Order of two Bloch levels at Γ in a rectangular lattice with plane group pm

A particle in the infinite continuum has H = −∇² + V, with

V = 0.2 C₁ − 0.2 C₂ + 0.4 C₃
C₁ = cos y
C₂ = cos x cos y
C₃ = cos x sin y

The coordinates are the phases bᵢ·r of the cell's reciprocal basis, so ∇² = ∂x² + 1.5∂y², with energies in units of ħ²b₁²/2m. Reciprocal vectors G = (h, j) have integer entries, and |G|² = h² + 1.5j².

At Bloch vector k = (0, 0), sector A is even under (x, y) → (−x, y). Sector B is odd under (−x, y). Bound their lowest levels, E_A and E_B, and Δ = E_B − E_A.

Bounds are rounded outwards (lower ones down, upper ones up). Percentages, and bounds on Δ for this V, come from the printed numbers.

Term by term V ≥ −(0.2×1 + 0.2×1 + 0.4×1) = −0.8, and subdividing the cell proves V ≥ v = −0.566.

Sector A has symmetrized waves of kinetic energy 0, 1, 1.5, …, of which ten are needed.

function | kinetic energy t | mean square
f₁ = 1 | 0 | 1
f₂ = cos y | 1.5 | 1/2
f₃ = cos x cos y | 2.5 | 1/4
f₄ = cos x sin y | 2.5 | 1/4
f₅ = cos 2x | 4 | 1/2
f₆ = cos 2y | 6 | 1/2
f₇ = sin 2y | 6 | 1/2
f₈ = cos x sin 2y | 7 | 1/4
f₉ = cos 2x cos 2y | 10 | 1/4
f₁₀ = cos 2x sin 2y | 10 | 1/4

C₁f₁ = f₂
C₂f₁ = f₃
C₃f₁ = f₄
Vf₁ = 0.2 f₂ − 0.2 f₃ + 0.4 f₄
C₁f₄ = (1/2) f₈
C₂f₄ = (1/4) f₇ + (1/4) f₁₀
C₃f₄ = (1/4) f₁ + (1/4) f₅ − (1/4) f₆ − (1/4) f₉
Vf₄ = 0.1 f₁ + 0.1 f₅ − 0.1 f₆ − 0.05 f₇ + 0.1 f₈ − 0.1 f₉ − 0.05 f₁₀

So f₁ has energy θ = 0, and squared couplings (after normalization) w₂ = 0.2²/2 = 0.02, w₃ = 0.2²/4 = 0.01 and w₄ = 0.4²/4 = 0.04. Orthogonal to f₁ and f₄, H ≥ t + v ≥ 1 − 0.566 = 0.434. So E = −0.0414 is a lower bound if the Schur complement of H − E on f₁ and f₄ is nonnegative. Each other function lowers that by at most the product of its couplings over t + v − E, which leaves [[a, b], [b, c]], with
a = 0.0414 − 0.02/0.9754 − 0.01/1.9754 ≥ 0.01583
c = 0.63535 − 0.005/3.4754 − 0.00625/5.4754 − 0.0025/6.4754 − 0.003125/9.4754 ≥ 0.63205
b = 0.1
As a > 0 and ac ≥ b², E_A ≥ −0.0414. From above, f₁ + u f₄ has energy (0.2 u + 0.625 u²)/(1 + 0.25 u²), and u = −0.16 gives E_A ≤ −0.0158.

Sector B starts at t = 1, 2.5, 2.5, …, of which eight are needed.

function | t | mean square
g₁ = sin x | 1 | 1/2
g₂ = sin x cos y | 2.5 | 1/4
g₃ = sin 2x | 4 | 1/2
g₄ = sin 2x sin y | 5.5 | 1/4
g₅ = sin 2x cos y | 5.5 | 1/4
g₆ = sin x cos 2y | 7 | 1/4
g₇ = sin 2x sin 2y | 10 | 1/4
g₈ = sin 2x cos 2y | 10 | 1/4

C₁g₁ = g₂
C₂g₁ = (1/2) g₅
C₃g₁ = (1/2) g₄
Vg₁ = 0.2 g₂ + 0.2 g₄ − 0.1 g₅
C₁g₂ = (1/2) g₁ + (1/2) g₆
C₂g₂ = (1/4) g₃ + (1/4) g₈
C₃g₂ = (1/4) g₇
Vg₂ = 0.1 g₁ − 0.05 g₃ + 0.1 g₆ + 0.1 g₇ − 0.05 g₈

Here θ = 1, and w₂ = 0.2²/2 = 0.02, w₄ = 0.2²/2 = 0.02 and w₅ = 0.1²/2 = 0.005. Keeping g₁ and g₂, with E = 0.9804 below 2.5 − 0.566:
a = 0.0196 − 0.025/3.9536 ≥ 0.01327
c = 0.7598 − 0.0025/2.4536 − 0.005/5.4536 − 0.00625/8.4536 ≥ 0.75712
b = 0.1
As a > 0 and ac ≥ b², E_B ≥ 0.9804. From above, g₁ + u g₂ has energy (1 + 0.2 u + 1.25 u²)/(1 + 0.5 u²), and u = −0.13 gives E_B ≤ 0.9868.

So far 0.9962 ≤ Δ ≤ 1.0282, which already puts A lower. Now let P project on a sector's n functions of least kinetic energy, listed above or not. Ritz's upper bound ignores the rest. Schur's lower bound keeps the couplings to them, but lowers V to −0.566 among them. Aronszajn's lowers W = V + 0.566 ≥ 0 to WP(PWP)⁻¹PW, and also bounds the second level, which Temple's inequality needs.

sector | n | Ritz (upper) | Schur | Aronszajn | Temple | (upper − best lower)/splitting | time
A | 1 | 0.000 | −0.046 | −0.043 | −0.162 | 4.2% | 4 ms
A | 4 | −0.013 | −0.039 | −0.038 | −0.069 | 2.5% | 3 ms
A | 9 | −0.03305 | −0.03318 | −0.03318 | −0.03390 | 0.013% | 4 ms
A | 20 | −0.03316607 | −0.03316611 | −0.03316611 | −0.03316660 | 3.9×10⁻⁶% | 4 ms
B | 1 | 1.000 | 0.972 | 0.974 | 0.951 | 2.6% | 4 ms
B | 3 | 0.9868 | 0.9804 | 0.9805 | 0.9699 | 0.62% | 3 ms
B | 8 | 0.981264 | 0.981235 | 0.981235 | 0.981104 | 0.0029% | 3 ms
B | 18 | 0.98123677 | 0.98123675 | 0.98123675 | 0.98123667 | 2.0×10⁻⁶% | 4 ms

Hence 1.01440282 ≤ Δ ≤ 1.01440288, and A is lower. Among all the levels at this k (uncertified), E_A is band 1 and E_B is band 3.

First-order perturbation theory gives Δ = 1. Second order gives 0 − 0.02/1.5 − 0.05/2.5 ≈ −0.03333 for A, which is provably too low, by about 0.016% of |Δ|. For B it gives 1 − 0.02/1.5 − 0.025/4.5 ≈ 0.98111, which is provably too low, by about 0.012% of |Δ|.

With λV in place of V, the two unrounded second-order sums predict Δ ≈ 1 + 0.01444 λ².

λ | predicted | certified Δ
−1 | 1.01 | [1.01, 1.02]
0.25 | 1.00 | [1.00, 1.01]
0.5 | 1.00 | [1.00, 1.01]
1 | 1.01 | [1.01, 1.02]
2 | 1.06 | [1.05, 1.06]
4 | 1.23 | [1.22, 1.23]